From DQ towards DQG, one inequality at a time: the H₈²⁺ antiprism at 1.3 Å, (6e, 8o)

The 8 protons form a square antiprism, whose edges all have the length 1.3 Å. H is the Coulomb Hamiltonian of 6 electrons in the 8 natural orbitals of a ¹A₁ CASSCF/cc-pVDZ solution. This finite model is defined by its integrals in double precision, and its lower bounds say nothing about the continuum.

Orbitals (C2v labels; main atomic weights):
1 (a₁): σ
2 (b₁): σ; H1/H2/H3/H4 1s 49%, H6/H8 1s 50%
3 (b₂): σ; H1/H2/H3/H4 1s 49%, H5/H7 1s 50%
4 (a₁): mixed; H 1s 97%
5 (b₁): σ*; H1/H2/H3/H4 1s 48%, H6/H8 1s 48%
6 (b₂): σ*; H1/H2/H3/H4 1s 48%, H5/H7 1s 48%
7 (a₁), 8 (a₂): σ*

The determinant Φ with occupations |22200000⟩ lies at −3.1143 hartree. E is H's lowest singlet eigenvalue, in millihartree (mEh) from there, and −E will be called the correlation energy. Starting from the DQ lower bound, how much does each short violated inequality of type G buy?

Energy bounds are rounded outwards (lower ones down, upper ones up). The gaps and percentages that follow come from the printed numbers.

⟨H⟩ is linear in the one- and two-electron density matrices (the moments), so its minimum under conditions that every state obeys is a lower bound, here certified in interval arithmetic. The minimizing moments are called the optimum. With annihilators a, occupations n = a†a and their total N, ⟨B†B⟩ ≥ 0 for any linear combination B of monomials aa (D), a†a† (Q) or a†a (G). The moments are spin-invariant, and obey the sum rules ⟨X(N − 6)⟩ = ⟨XS_z⟩ = 0 for X = 1 or a†a.

Full CI (318 ¹A₁ functions) gives a state Ψ with the leading weights |22200000⟩ 0.861, |22020000⟩ 0.018, |20220000⟩ 0.018, |11211000⟩ 0.017, |12110100⟩ 0.017, |21110001⟩ 0.0090 and occupations 1.942, 1.885, 1.885, 0.139, 0.041, 0.041, 0.034, 0.034. Ψ proves E ≤ −128.9 and is numerically exact, so a lower bound's gap to that is its own slack. DQ gives E ≥ −564.1, a gap of 338% of the correlation energy, and DQG gives E ≥ −156.0 (21%, in 0.2 s). Each step below finds a few monomials that expose a violation in the last optimum, imposes the condition on all their combinations (a small block of its matrix), and minimizes again. Progress is given as a share of the way from DQ to DQG. Moments are uncertified, and those of the DQ optimum include the occupations 1.645, 1.222, 1.222, 0.778, 0.355, 0.355, 0.211, 0.211.

Step 1. The optimum violates G on orbitals 1, 3 [σ], 4 [mixed] and 6 [σ*]. Take B₁ = a†₄↓a₆↓ and B₂ = a†₁↑a₃↑.
rounded mean of | Ψ | DQ
B₁†B₁ = (1−n₄↓)n₆↓ = n₆↓ − n₄↓n₆↓ | 0.019 | 0.021
B₂†B₂ = (1−n₁↑)n₃↑ = n₃↑ − n₁↑n₃↑ | 0.027 | −0.009
B₁†B₂ = a†₆↓a₄↓a†₁↑a₃↑ = a†₁↑a†₆↓a₄↓a₃↑ | 0.009 | 0.155
The last column's −0.009 for B₂ is already impossible, and the cross term makes it worse. For B = B₁ − B₂, ⟨B†B⟩ = 0.021 − 0.009 − 2×0.155 = −0.298, against 0.028 in Ψ. Then E ≥ −562.9, up by 1.2, and 0.3% of the way.

Step 2. The optimum violates G on orbitals 1, 2 [σ], 4 [mixed] and 5 [σ*]. Take B₁ = a†₄↓a₅↓ and B₂ = a†₁↑a₂↑.
rounded mean of | Ψ | after step 1
B₁†B₁ = (1−n₄↓)n₅↓ = n₅↓ − n₄↓n₅↓ | 0.019 | 0.024
B₂†B₂ = (1−n₁↑)n₂↑ = n₂↑ − n₁↑n₂↑ | 0.027 | −0.013
B₁†B₂ = a†₅↓a₄↓a†₁↑a₂↑ = a†₁↑a†₅↓a₄↓a₂↑ | −0.009 | −0.217
The last column's −0.013 for B₂ is already impossible, and the cross term makes it worse. For B = B₁ + B₂, ⟨B†B⟩ = 0.024 − 0.013 − 2×0.217 = −0.423, against 0.028 in Ψ. Then E ≥ −560.5, up by 2.4, and 0.9% of the way.

Step 3. The optimum violates G on orbitals 1 [σ] and 4 [mixed]. Take B₁ = a†₄↓a₁↓ and B₂ = a†₁↑a₄↑.
rounded mean of | Ψ | after step 2
B₁†B₁ = n₁↓(1−n₄↓) = n₁↓ − n₁↓n₄↓ | 0.918 | 0.369
B₂†B₂ = (1−n₁↑)n₄↑ = n₄↑ − n₁↑n₄↑ | 0.017 | −0.068
B₁†B₂ = a†₁↓a₄↓a†₁↑a₄↑ = a†₁↑a†₁↓a₄↓a₄↑ | −0.061 | −0.311
The last column's −0.068 for B₂ is already impossible, and the cross term makes it worse. For B = B₁ + B₂, ⟨B†B⟩ = 0.369 − 0.068 − 2×0.311 = −0.321, against 0.813 in Ψ. Then E ≥ −540.9, up by 19.6, and 5.7% of the way.

Step 4. The optimum violates G on orbitals 2, 3 [σ]. Take B₁ = a†₃↑a₂↓ and B₂ = a†₂↑a₃↓.
rounded mean of | Ψ | after step 3
B₁†B₁ = n₂↓(1−n₃↑) = n₂↓ − n₂↓n₃↑ | 0.047 | 0.059
B₂†B₂ = (1−n₂↑)n₃↓ = n₃↓ − n₂↑n₃↓ | 0.047 | 0.059
B₁†B₂ = a†₂↓a₃↑a†₂↑a₃↓ = −a†₂↑a†₂↓a₃↓a₃↑ | −0.019 | 0.217
In the last column the cross term's size exceeds the Cauchy–Schwarz limit √(0.059×0.059) = 0.059. For B = B₁ − B₂, ⟨B†B⟩ = 0.059 + 0.059 − 2×0.217 = −0.316, against 0.132 in Ψ. Then E ≥ −539.2, up by 1.7, and 6.1% of the way.

Step 5. The optimum violates G on orbitals 1, 2, 3 [σ] and 8 [σ*]. Take B₁ = a†₂↓a₈↓ and B₂ = a†₁↑a₃↑.
rounded mean of | Ψ | after step 4
B₁†B₁ = (1−n₂↓)n₈↓ = n₈↓ − n₂↓n₈↓ | 0.010 | 0.073
B₂†B₂ = (1−n₁↑)n₃↑ = n₃↑ − n₁↑n₃↑ | 0.027 | 0.009
B₁†B₂ = a†₈↓a₂↓a†₁↑a₃↑ = −a†₁↑a†₈↓a₃↑a₂↓ | 0.001 | −0.155
In the last column the cross term's size exceeds the Cauchy–Schwarz limit √(0.073×0.009) = 0.026. For B = B₁ + B₂, ⟨B†B⟩ = 0.073 + 0.009 − 2×0.155 = −0.228, against 0.039 in Ψ. Then E ≥ −533.7, up by 5.5, and 7.4% of the way.

Step 6. The optimum violates G on orbitals 1, 2 [σ] and 7 [σ*]. Take B₁ = a†₂↓a₇↓ and B₂ = a†₁↑a₂↑.
rounded mean of | Ψ | after step 5
B₁†B₁ = (1−n₂↓)n₇↓ = n₇↓ − n₂↓n₇↓ | 0.010 | 0.073
B₂†B₂ = (1−n₁↑)n₂↑ = n₂↑ − n₁↑n₂↑ | 0.027 | 0.010
B₁†B₂ = a†₇↓a₂↓a†₁↑a₂↑ = a†₁↑a†₇↓a₂↓a₂↑ | −0.001 | 0.210
In the last column the cross term's size exceeds the Cauchy–Schwarz limit √(0.073×0.010) = 0.027. For B = B₁ − B₂, ⟨B†B⟩ = 0.073 + 0.010 − 2×0.210 = −0.337, against 0.039 in Ψ. Then E ≥ −526.2, up by 7.5, and 9.3% of the way.

Step 7. The optimum violates G on orbitals 7, 8 [σ*]. Take B₁ = a†₇↑a₈↑ and B₂ = a†₈↓a₇↓.
rounded mean of | Ψ | after step 6
B₁†B₁ = (1−n₇↑)n₈↑ = n₈↑ − n₇↑n₈↑ | 0.014 | −0.007
B₂†B₂ = n₇↓(1−n₈↓) = n₇↓ − n₇↓n₈↓ | 0.014 | −0.009
B₁†B₂ = a†₈↑a₇↑a†₈↓a₇↓ = a†₈↑a†₈↓a₇↓a₇↑ | 0.006 | 0.090
The last column's −0.009 for B₂ is already impossible, and the cross term makes it worse. For B = B₁ − B₂, ⟨B†B⟩ = −0.007 − 0.009 − 2×0.090 = −0.196, against 0.016 in Ψ. Then E ≥ −521.3, up by 4.9, and 10% of the way.

Step 8. The optimum violates G on orbitals 1, 2 [σ], 4 [mixed] and 5 [σ*]. Take B₁ = a†₅↑a₂↑, B₂ = a†₂↓a₅↓ and B₃ = a†₁↑a₄↑.
rounded mean of | Ψ | after step 7
B₁†B₁ = n₂↑(1−n₅↑) = n₂↑ − n₂↑n₅↑ | 0.937 | 0.536
B₂†B₂ = (1−n₂↓)n₅↓ = n₅↓ − n₂↓n₅↓ | 0.014 | 0.039
B₃†B₃ = (1−n₁↑)n₄↑ = n₄↑ − n₁↑n₄↑ | 0.017 | 0.033
B₁†B₂ = a†₂↑a₅↑a†₂↓a₅↓ = a†₂↑a†₂↓a₅↓a₅↑ | −0.071 | −0.198
B₁†B₃ = a†₂↑a₅↑a†₁↑a₄↑ = a†₁↑a†₂↑a₅↑a₄↑ | −0.018 | −0.213
B₂†B₃ = a†₅↓a₂↓a†₁↑a₄↑ = −a†₁↑a†₅↓a₄↑a₂↓ | 0.004 | −0.084
For B = B₁ + B₂ + B₃, the last column gives ⟨B†B⟩ = 0.536 + 0.039 + 0.033 − 2×0.198 − 2×0.213 − 2×0.084 = −0.382, against 0.798 in Ψ. Then E ≥ −510.2, up by 11.1, and 13% of the way.

Step 9. The optimum violates G on orbitals 1, 3 [σ], 4 [mixed] and 6 [σ*]. Take B₁ = a†₆↑a₃↑, B₂ = a†₁↑a₄↑ and B₃ = a†₃↓a₆↓.
rounded mean of | Ψ | after step 8
B₁†B₁ = n₃↑(1−n₆↑) = n₃↑ − n₃↑n₆↑ | 0.937 | 0.540
B₂†B₂ = (1−n₁↑)n₄↑ = n₄↑ − n₁↑n₄↑ | 0.017 | 0.085
B₃†B₃ = (1−n₃↓)n₆↓ = n₆↓ − n₃↓n₆↓ | 0.014 | 0.083
B₁†B₂ = a†₃↑a₆↑a†₁↑a₄↑ = a†₁↑a†₃↑a₆↑a₄↑ | 0.018 | 0.244
B₁†B₃ = a†₃↑a₆↑a†₃↓a₆↓ = a†₃↑a†₃↓a₆↓a₆↑ | −0.071 | −0.265
B₂†B₃ = a†₄↑a₁↑a†₃↓a₆↓ = −a†₃↓a†₄↑a₆↓a₁↑ | −0.004 | 0.052
For B = B₁ − B₂ + B₃, the last column gives ⟨B†B⟩ = 0.540 + 0.085 + 0.083 − 2×0.244 − 2×0.265 − 2×0.052 = −0.414, against 0.798 in Ψ. Then E ≥ −500.6, up by 9.6, and 16% of the way.

Step 10. The optimum violates G on orbitals 1, 3 [σ] and 7 [σ*]. Take B₁ = a†₁↑a₇↓ and B₂ = a†₃↑a₃↓.
rounded mean of | Ψ | after step 9
B₁†B₁ = (1−n₁↑)n₇↓ = n₇↓ − n₁↑n₇↓ | 0.002 | 0.059
B₂†B₂ = (1−n₃↑)n₃↓ = n₃↓ − n₃↑n₃↓ | 0.022 | 0.054
B₁†B₂ = a†₇↓a₁↑a†₃↑a₃↓ = −a†₃↑a†₇↓a₃↓a₁↑ | 0.000 | 0.148
In the last column the cross term's size exceeds the Cauchy–Schwarz limit √(0.059×0.054) = 0.056. For B = B₁ − B₂, ⟨B†B⟩ = 0.059 + 0.054 − 2×0.148 = −0.183, against 0.024 in Ψ. Then E ≥ −495.8, up by 4.8, and 17% of the way.

Some later steps, taken in the same way:
step | type | the block's lowest eigenvalue | E ≥ | of the way | gap over −E
15 | G | −0.12 | −465.6 | 24% | 261%
20 | G | −0.055 | −449.2 | 28% | 248%
30 | G | −0.047 | −414.8 | 37% | 222%
40 | G | −0.032 | −399.1 | 40% | 210%

At step 10, withdrawing the block of step 1, 2, 3, 4, 5, 6, 7, 8, 9 or 10 would cost 0.8, 1.1, 2.6, under 0.1, 21.0, 5.8, 7.8, 10.2, 10.7 or 4.8 mEh. After step 40, the whole matrix still has an eigenvalue of −0.45 in G.